Band minimum with Rashba spin–orbit coupling and a Zeeman term, in a rectangular lattice with plane group pg

A spin-½ particle in the infinite plane has H = p² + 0.5 p₁σy − 0.5 p₂σx + 0.05 σz + V, where p₁ and p₂ are the components of −i∇ along ∇x and across it (on the side of ∇y), and

V = 1.5 C₁ − 2 C₂ + 2 C₃
C₁ = sin x sin y
C₂ = sin x cos y
C₃ = sin 2x sin y

The coordinates are the phases bᵢ·r of the cell's reciprocal basis, so ∇² = ∂x² + 2∂y², with energies in units of ħ²b₁²/2m. Reciprocal vectors G = (h, j) have integer entries, and |G|² = h² + 2j². Bound its least energy E₁ over all Bloch vectors. Γ is the point k = 0.

Bounds are rounded outwards (lower ones down, upper ones up), and squared distances are rounded up. Percentages come from the printed numbers.

Term by term V ≥ −(1.5×1 + 2×1 + 2×1) = −5.5, and subdividing the cell proves V ≥ v = −3.52. First bound E₀, the least energy of p² + V, whose eigenfunction is positive and so fully symmetric.

function | t = p² | mean square
f₁ = 1 | 0 | 1
f₂ = sin x sin y | 3 | 1/4
f₃ = sin x cos y | 3 | 1/4
f₄ = cos 2x | 4 | 1/2
f₅ = sin 2x sin y | 6 | 1/4
f₆ = cos 2y | 8 | 1/2
f₇ = sin 2y | 8 | 1/2
f₈ = cos x sin 2y | 9 | 1/4
f₉ = cos 2x cos 2y | 12 | 1/4
f₁₀ = cos 2x sin 2y | 12 | 1/4
f₁₁ = cos 3x sin 2y | 17 | 1/4

C₁f₁ = f₂
C₂f₁ = f₃
C₃f₁ = f₅
Vf₁ = 1.5 f₂ − 2 f₃ + 2 f₅
C₁f₃ = (1/4) f₇ − (1/4) f₁₀
C₂f₃ = (1/4) f₁ − (1/4) f₄ + (1/4) f₆ − (1/4) f₉
C₃f₃ = (1/4) f₈ − (1/4) f₁₁
Vf₃ = −0.5 f₁ + 0.5 f₄ − 0.5 f₆ + 0.375 f₇ + 0.5 f₈ + 0.5 f₉ − 0.375 f₁₀ − 0.5 f₁₁

Orthogonal to f₁ and f₃, p² + V ≥ t + v ≥ 1 − 3.52 = −2.52. So E = −2.521 is a lower bound if the Schur complement of p² + V − E on f₁ and f₃ is nonnegative. Each other function lowers that by at most the product of its couplings over t + v − E, which leaves [[a, b], [b, c]], with
a = 2.521 − 0.5625/2.001 − 1/5.001 ≥ 2.0399
c = 1.38025 − 0.125/3.001 − 0.1953125/7.001 − 0.0625/8.001 − (25/256)/11.001 − 0.0625/16.001 ≥ 1.2901
b = −0.5
As a > 0 and ac ≥ b², E₀ ≥ −2.521. From above, f₁ + u f₃ has energy (−u + 0.75 u²)/(1 + 0.25 u²), and u = 0.61 gives E₀ ≤ −0.302. More functions give −0.6773 ≤ E₀ ≤ −0.6772.

Without V the least energy is min [p² − √(0.25 p² + 0.0025)] = −0.0725, so E₁ ≥ −3.593. Multiplying the minimizing spinor plane wave by that eigenfunction gives E₁ ≤ E₀ − 0.0725 ≤ −0.749. Completing squares, H = (p₁ + 0.25σy)² + (p₂ − 0.25σx)² − 0.125 + 0.05σz + V. A gauge field, even a matrix one, can't bring the kinetic energy below that of the spinor's modulus, so this diamagnetic inequality gives E₁ ≥ E₀ − 0.125 − 0.05 ≥ −0.853. Or give a share s of p² to the spin terms and the rest to V, and add the two parts' least energies. These rows include the best of s = 0.1, 0.2, …, 0.9:

s | spin part ≥ | lattice part ≥ | E₁ ≥
0.1 | −0.626 | −0.747 | −1.373
0.3 | −0.212 | −0.928 | −1.140
0.5 | −0.130 | −1.198 | −1.328

V's symmetries, with the spin turned to match and time reversed for each reflection, leave 1/2 of the zone, a quadrilateral with corners X = (1/2, 0), X′ = (−1/2, 0), S = (1/2, 1/2) and S′ = (−1/2, 1/2). Keep 214 spinor waves, and use H ≥ p² − 0.5 |p| − 3.57 on the rest, with |p| ≥ |G| − max |k|, in a Schur complement at energy 0.8, to get a lower matrix. Cut the domain into cells, and let μ be the lower matrix's least eigenvalue at k, which is at most the lowest band there. For any point c, μ − |k − c|² is concave in k, so its least value at the corners bounds the whole cell. With rounded entries, eight triangles give E₁ ≥ −0.861:

corners | μ there | c | squared distance to c | least difference
(0, 0), X′, (0, 1/4) | −0.775, −0.759, −0.770 | (−0.23, 0.12) | 0.082, 0.102, 0.087 | −0.861
(0, 1/4), X′, (−1/2, 1/4) | −0.770, −0.759, −0.731 | (−0.24, 0.13) | 0.087, 0.102, 0.097 | −0.861
(0, 1/4), (−1/2, 1/4), S′ | −0.770, −0.731, −0.622 | (−0.21, 0.27) | 0.045, 0.085, 0.190 | −0.816
(0, 1/4), (0, 1/2), S′ | −0.770, −0.668, −0.622 | (−0.15, 0.33) | 0.036, 0.081, 0.181 | −0.806
(0, 1/4), S, (0, 1/2) | −0.770, −0.622, −0.668 | (0.15, 0.33) | 0.036, 0.181, 0.081 | −0.806
X, (0, 0), (0, 1/4) | −0.759, −0.775, −0.770 | (0.23, 0.12) | 0.102, 0.082, 0.087 | −0.861
X, (1/2, 1/4), (0, 1/4) | −0.759, −0.731, −0.770 | (0.24, 0.13) | 0.102, 0.097, 0.087 | −0.861
(1/2, 1/4), S, (0, 1/4) | −0.731, −0.622, −0.770 | (0.21, 0.27) | 0.085, 0.190, 0.045 | −0.816

Ritz's value at about (0.214, 0), found by the bisection below, gives E₁ ≤ −0.782321. The slack is the distance to the best upper bound, as a share of E₀ − E₁ ≈ 0.105. Now bisect the worst cell repeatedly, each half keeping its parent's bound if that is better. Here the corner values and distances aren't rounded.

method | E₁ ≥ | slack | time
diamagnetic | −0.853 | 67% | –
sharing, s = 0.3 | −1.140 | 341% | –
two triangles | −1.075 | 279% | 94 ms
eight triangles | −0.859 | 73% | 0.6 s
30 triangles | −0.798 | 15% | 2.3 s
120 triangles | −0.78259 | 0.26% | 9.3 s
500 triangles | −0.782322 | 0.00095% | 38 s

So −0.782322 ≤ E₁ ≤ −0.782321. At Γ the band is at least −0.7750, so the minimum isn't there. The spin terms gain between 1.44 and 1.45 times what they do without V. At other couplings:

spin–orbit terms times | E₀ − E₁ | without V | a near-best k
0.5 | [0.061, 0.062] | 0.050 | (0, 0)
1 | [0.105, 0.106] | 0.073 | (0.21, 0)
1.5 | [0.215, 0.216] | 0.145 | (0.42, 0.11)